An electron in a nanocrystal of tetrahedral symmetry with 22 facets

In nm, the crystal is cut out by x ≤ 3, x + y ≤ 5 and x + y − z ≤ 6, with their images under permutations of x, y and z and changes of two signs. Bound the lowest eigenvalue λ of the continuum −∇² with hard walls, and the confinement energy 38.1λ/m meV for an effective mass of m = 0.13 electron masses.

Bounds are rounded outwards (lower ones down, upper ones up). Gaps, percentages and energies in meV come from the printed bounds.

facet | copies | corners | area | distance from (0, 0, 0) | copies×area/distance
x = 3 | 6 | (3, −2, −2), (3, 1, −2), (3, 2, −1), (3, 2, 2), (3, −1, 2), (3, −2, 1) | 15 | 3 | 30
x + y = 5 | 12 | (3, 2, −1), (2, 3, −1), (2, 3, 2), (5/2, 5/2, 5/2), (3, 2, 2) | 13√2/4 | 5√2/2 | 78/5
x + y − z = 6 | 4 | (2, 1, −3), (1, 2, −3), (1, 3, −2), (2, 3, −1), (3, 2, −1), (3, 1, −2) | 3√3 | 2√3 | 6

The volume is 90 + 65 + 24 = 179, and a ball of that volume has a lower level (Faber–Krahn), so λ ≥ 0.8074. A trial state that is constant on scaled copies of the surface gives λ ≤ π²Σ(area/distance)/(3×volume) ≈ π²×51.600/(3×179.00), at most 0.9484.

The section at height z or −z has the area S = 34 for 0 ≤ z ≤ 1, 35 − z² for 1 ≤ z ≤ 2, 59 − 12z − z² for 2 ≤ z ≤ 5/2 and 84 − 32z + 3z² for 5/2 ≤ z ≤ 3. By Faber–Krahn in the plane it costs at least V = (2.4048255…)²π/S, so the lowest level of −f″ + Vf is a lower bound. With each slab's least V, integrate −f″ + Vf = 0.818f downwards from f(3) = 0:

down to z | largest S | V ≥ | −f′/f
2.8 | 17.92 | 1.01 | 5.01
2.6 | 21.08 | 0.861 | 2.51
2.4 | 24.44 | 0.743 | 1.66
2.2 | 27.76 | 0.654 | 1.22
2 | 31.00 | 0.586 | 0.943
1.8 | 31.76 | 0.572 | 0.752
1.6 | 32.44 | 0.560 | 0.608
1.4 | 33.04 | 0.549 | 0.494
1.2 | 33.56 | 0.541 | 0.399
1 | 34.00 | 0.534 | 0.316
0.8 | 34.00 | 0.534 | 0.244
0.6 | 34.00 | 0.534 | 0.178
0.4 | 34.00 | 0.534 | 0.117
0.2 | 34.00 | 0.534 | 0.059
0 | 34.00 | 0.534 | 0.0015

With no node and f still growing at the middle, λ ≥ 0.818. Among states even under x ↔ y and x ↔ −y, Liu's Crouzeix–Raviart bound (12898 faces) puts the first two levels above 0.792 and 1.49. Given the second, Lehmann–Goerisch turns each Ritz upper bound into a lower one, here with polynomials on 106 tetrahedra:

degree | functions | lower | upper | gap/upper | time
2 | 120 | 0.824 | 0.879 | 6.3% | 30 ms
3 | 427 | 0.8535 | 0.8554 | 0.22% | 70 ms
4 | 1040 | 0.85442 | 0.85483 | 0.048% | 0.2 s
6 | 3608 | 0.854645 | 0.854693 | 0.0056% | 0.8 s

With 0.854645 ≤ λ ≤ 0.854693, the energy is 250.476 to 250.491 meV, of which Faber–Krahn proves 94% and the slices 96%. The lowest level that is odd under x ↔ y lies in [1.7247, 1.7280], by the same method, so it is 254.97 to 255.97 meV higher.